The saturation field of the spin-½ Heisenberg sawtooth chain

Each cell n ∈ ℤ has spins aₙ and bₙ of length ½ (ħ = 1), and

H = H₀ − h Sᶻ_total, with H₀ = Σₙ [aₙ·bₙ + bₙ·aₙ₊₁ + 0.5 aₙ·aₙ₊₁].

Bracket h_sat, the least h at which the polarized state is a ground state.

Upper bounds are rounded up, after adding a tiny safety margin.

The polarized state has ⟨H₀⟩ = 2 × 1/4 + 0.5 × 1/4 = 0.625 per cell. A magnon (one spin lowered by a step) of momentum k costs an eigenvalue of h + T, where the Hermitian matrix T has

T_aa = −1.5 + 0.5 cos k, T_bb = −1, T_ab = 0.5 (1 + e^(−ik)).

With u = cos k, det(h + T) = (h − 2)(h + 0.5u − 0.5). The largest root in h is the same at every k (a flat band). Below it a magnon lowers the energy, so h_sat ≥ h₁ = 2.

For each spin let ν = ½ − Sᶻ and β = S⁺. Then, summing the quadratic form over sites, H = const + β†(h + T)β + V, with

V = Σₙ [ν(aₙ)ν(bₙ) + ν(bₙ)ν(aₙ₊₁) + 0.5 ν(aₙ)ν(aₙ₊₁)].

At h = 2, with |A|² = A†A, β†(h + T)β = Σₙ [(1/4) |a⁺ₙ + 2b⁺ₙ + a⁺ₙ₊₁|²]. Every part is nonnegative at h₁, so h_sat = h₁ exactly.

For comparison, H is the sum of the translates of

K = a₁·b₁ + b₁·a₂ + (1/2) a₁·a₂ − h[(1/2) (aᶻ₁ + aᶻ₂) + bᶻ₁],

whose polarized state lies below all its states with 1, 2 and 3 magnons beyond h ≈ 2.00000, 1.333 and 0.000, so h_sat ≤ 2.00001.

With coupling g on aₙ·aₙ₊₁, the cluster b₁…b₃ confirms each h₁ as h_sat to 0.00001:

g | h₁ | reached at
−0.5 | 2 | k = 0
0.25 | 2 | k = 0
0.75 | 2.5 | k = π
1 | 3 | k = π
1.5 | 4 | k = π
2 | 5 | k = π